Free energy of the Ising antiferromagnet in a field on the medial martini lattice with two types of bond

The infinite medial martini lattice has sites A to F in each cell (x,y). With a bare letter meaning cell 0, the bonds of type 1 are the translates of A–B, A–C, A–E(1,−1), A–F(0,−1), B–E, C–F, D–E, D–F and E–F(−1,0); those of type 2 are the translates of B–C, B–D and C–D. Each site has a spin + or −, and δᵢⱼ is 1 for equal spins and 0 otherwise, while uᵢ is 1 for + and 0 for −. The Boltzmann weight has a factor (2/5)^δᵢⱼ for each bond of type 1, (3/4)^δᵢⱼ for each bond of type 2 and (5/2)^uᵢ for each site. Up to a shift of the energy's zero, that is H = −ΣJσᵢσⱼ − hΣσᵢ with βJ₁ = −0.458, βJ₂ = −0.144 and βh = 0.458. Z sums these weights on a box of N sites with free boundaries. Bound p = lim (ln Z)/N, which is −βf per site.

Bounds are rounded outwards (lower ones down, upper ones up). Gaps and percentages come from the printed numbers.

Label sublattices by x − y mod 3, and give the states +, − independent probabilities (2/3, 1/3) on A₀, A₂, E₀, E₂, F₀ and F₂; (1/3, 2/3) on A₁, E₁ and F₁; (5/9, 4/9) on B₀, B₂, C₀, C₂, D₀ and D₂; (7/9, 2/9) on B₁, C₁ and D₁. By Gibbs–Bogoliubov, p is at least any state's entropy plus its mean log weight, here 0.6355 + (13/18) ln(2/5) + (5/18) ln(3/4) + (16/27) ln(5/2), so p ≥ 0.4368.

Order the sites by y, then x, then letter, and write the weight as a product of one factor W per site, which depends on that site and on a few earlier ones, its shield. Summing over the last site turns its W into a number R(shield), and so on backwards, so each site multiplies Z by between min R and max R. Moving a positive factor from some sites in one W to their translates in another leaves p unchanged, and can make R more even. Each site is numbered 0, and its shield 1, 2, … is the first k of its list, but always includes those before the semicolon, with which it interacts.
A: E(1,−1), F(0,−1); F(−1,0), E(2,−1), F(1,−1), E(3,−1), F(2,−1), E(−1,0), F(−2,0)
B: A; F(−1,0), E(2,−1), F(1,−1), E(−1,0), F(−2,0), E(3,−1), F(2,−1), E(−2,0)
C: B, A; F(−1,0), E(2,−1), F(1,−1), E(3,−1), F(2,−1), E(−1,0), F(−2,0)
D: C, B; F(−1,0), E(2,−1), F(1,−1), E(3,−1), F(2,−1), E(−1,0), F(−2,0)
E: D, B, F(−1,0); E(−1,0), F(−2,0), C, E(−2,0), F(−3,0), E(2,−1)
F: D, C; E(2,−1), F(1,−1), E(3,−1), F(2,−1), E, F(−1,0), E(4,−1)

With nothing moved, only the sites that interact with site 0 matter.
A: W = (2/5)^(−u₀ + δ₀₁ + δ₀₂), so R(++) = R(+−) = R(−+) = 2/5 + 1 = 7/5, R(−−) = 5/2 + 4/25 = 133/50.
B: W = (2/5)^(−u₀ + δ₀₁), so R(+) = 2, R(−) = 5/2 + 2/5 = 29/10.
C: W = (2/5)^(−u₀ + δ₀₂) · (3/4)^δ₀₁, so R(++) = R(−+) = 3/4 + 1 = 7/4, R(+−) = 15/8 + 2/5 = 91/40, R(−−) = 5/2 + 3/10 = 14/5.
D: W = (3/4)^(δ₀₁ + δ₀₂) · (5/2)^u₀, so R(++) = 45/32 + 1 = 77/32, R(+−) = R(−+) = 15/8 + 3/4 = 21/8, R(−−) = 5/2 + 9/16 = 49/16.
E: W = (2/5)^(−u₀ + δ₀₁ + δ₀₂ + δ₀₃), so R(++−) = R(+−+) = R(−++) = 2×2/5 = 4/5, R(−−−) = 5/2 + 8/125 = 641/250, and otherwise R = 29/25.
F: W = (2/5)^(−u₀ + δ₀₁ + δ₀₂), so R(++) = R(+−) = R(−+) = 2/5 + 1 = 7/5, R(−−) = 5/2 + 4/25 = 133/50.
Hence 7/5 × 2 × 7/4 × 77/32 × 4/5 × 7/5 ≤ e^(6p) ≤ 133/50 × 29/10 × 14/5 × 49/16 × 641/250 × 133/50, and 0.430 ≤ p ≤ 1.019.

At k = 1, move factors from 1,2 of A to 0,3 of E; 1,2 of E to 0,2 of D; 1,2 of F to 0,1 of D; 1 of A to 0 of E; 2 of A to 0 of F; 1 of B to 0 of A; 2 of C to 0 of A; 1 of E to 0 of D; 2 of F to 0 of C and 1 of F to 0 of D.
A: W = (2/5)^(−u₀ + δ₀₁ + δ₀₂) · (7/10)^δ₁₂ · (8/7)^(u₁ + u₂) · (9/13)^u₀ · (5/6)^u₀, so R(++) = 0.211 + 0.914 = 1.125, R(+−) = R(−+) = 0.659 + 0.457 = 1.116, R(−−) = 1.010 + 0.112 = 1.122.
B: W = (2/5)^(−u₀ + δ₀₁) · (13/9)^u₁, so R(+) = 2×13/9 = 26/9, R(−) = 5/2 + 2/5 = 29/10.
C: W = (2/5)^(−u₀ + δ₀₂) · (3/4)^δ₀₁ · (6/5)^u₂ · (16/21)^u₀, so R(++) = 24/35 + 6/5 = 66/35, R(+−) = 10/7 + 2/5 = 64/35, R(−+) = 32/35 + 9/10 = 127/70, R(−−) = 40/21 + 3/10 = 463/210.
D: W = (3/4)^(δ₀₁ + δ₀₂) · (5/2)^u₀ · (13/9)^δ₀₂ · (7/5)^δ₀₁ · (7/10)^u₀ · (16/21)^u₀, so R(++) = 91/60 + 1 = 151/60, R(+−) = 7/5 + 13/12 = 149/60, R(−+) = 13/9 + 21/20 = 449/180, R(−−) = 4/3 + 91/80 = 593/240.
E: W = (2/5)^(−u₀ + δ₀₁ + δ₀₂ + δ₀₃) · (10/7)^(u₁ + δ₀₃) · (9/13)^δ₁₂ · (7/8)^u₀, so R(+++) = 1.187, R(++−) = 0.9113, R(+−+) = 1.286, R(+−−) = 1.577, R(−++) = 0.5000 + 0.4000 = 0.9000, R(−+−) = 1.104, R(−−+) = 0.9762, R(−−−) = 1.5144 + 0.0633 ≈ 1.578.
F: W = (2/5)^(−u₀ + δ₀₁ + δ₀₂) · (5/7)^δ₁₂ · (7/8)^u₀ · (21/16)^(u₁ + u₂), so R(++) = 0.431 + 1.230 = 1.661, R(+−) = R(−+) = 1.148 + 0.525 = 1.673, R(−−) = 1.563 + 0.114 = 1.677.
Hence, rounding outwards, 1.116 × 26/9 × 127/70 × 593/240 × 0.9000 × 1.661 ≤ e^(6p) ≤ 1.126 × 29/10 × 463/210 × 151/60 × 1.578 × 1.677, and 0.512 ≤ p ≤ 0.646.

Next, arbitrary moved factors are optimized for each side separately, the lower one by a local search. The upper bound is then the Markov entropy decomposition, which replaces the entropy per site by that of a site given its shield. Gaps are relative to Δ = p − 0.3922, the gain over uniformly random states, which is 0.167 at the midpoint of the best bounds.
k | shield states | p ≥ | p ≤ | gap/Δ | time
1 | 26 | 0.539 | 0.576 | 22% | 0.1 s
2 | 28 | 0.541 | 0.576 | 21% | 0.1 s
3 | 48 | 0.5569 | 0.5603 | 2.0% | 0.1 s
4 | 96 | 0.5577 | 0.5596 | 1.1% | 0.1 s
5 | 192 | 0.55859 | 0.55885 | 0.16% | 0.2 s
6 | 384 | 0.55861 | 0.55884 | 0.14% | 0.3 s
7 | 768 | 0.55862 | 0.55882 | 0.12% | 0.7 s
8 | 1,536 | 0.558674 | 0.558751 | 0.046% | 3 s
9 | 3,072 | 0.558705 | 0.558719 | 0.0084% | 14 s

The Bethe approximation, 0.5829, lies 14% of Δ above the best upper bound. At k = 6, the upper bound is 1.019 with nothing moved, 0.7109 with one-site factors, 0.56219 with pairs, 0.55885 with triples and 0.55884 with four-site factors, as with all factors.

The local distribution that attains the k = 9 upper bound has, uncertified, ⟨δᵢⱼ⟩ = 0.348 on type 1, ⟨δᵢⱼ⟩ = 0.536 on type 2 and ⟨uᵢ⟩ = 0.579, against 0.481, 0.556 and 0.593 in the product state. With the weight (5/2)^(uᵢ) changed to w^(uᵢ), the bounds on p are these.
w | product state ≥ | k = 6 ≥ | k = 6 ≤
4/3 | 0.084 | 0.21170 | 0.21197
5/3 | 0.204 | 0.33095 | 0.33122
2 | 0.306 | 0.43158 | 0.43182
5/2 | 0.436 | 0.55861 | 0.55884
3 | 0.546 | 0.66556 | 0.66577
4 | 0.727 | 0.84009 | 0.84026
6 | 0.995 | 1.09797 | 1.09809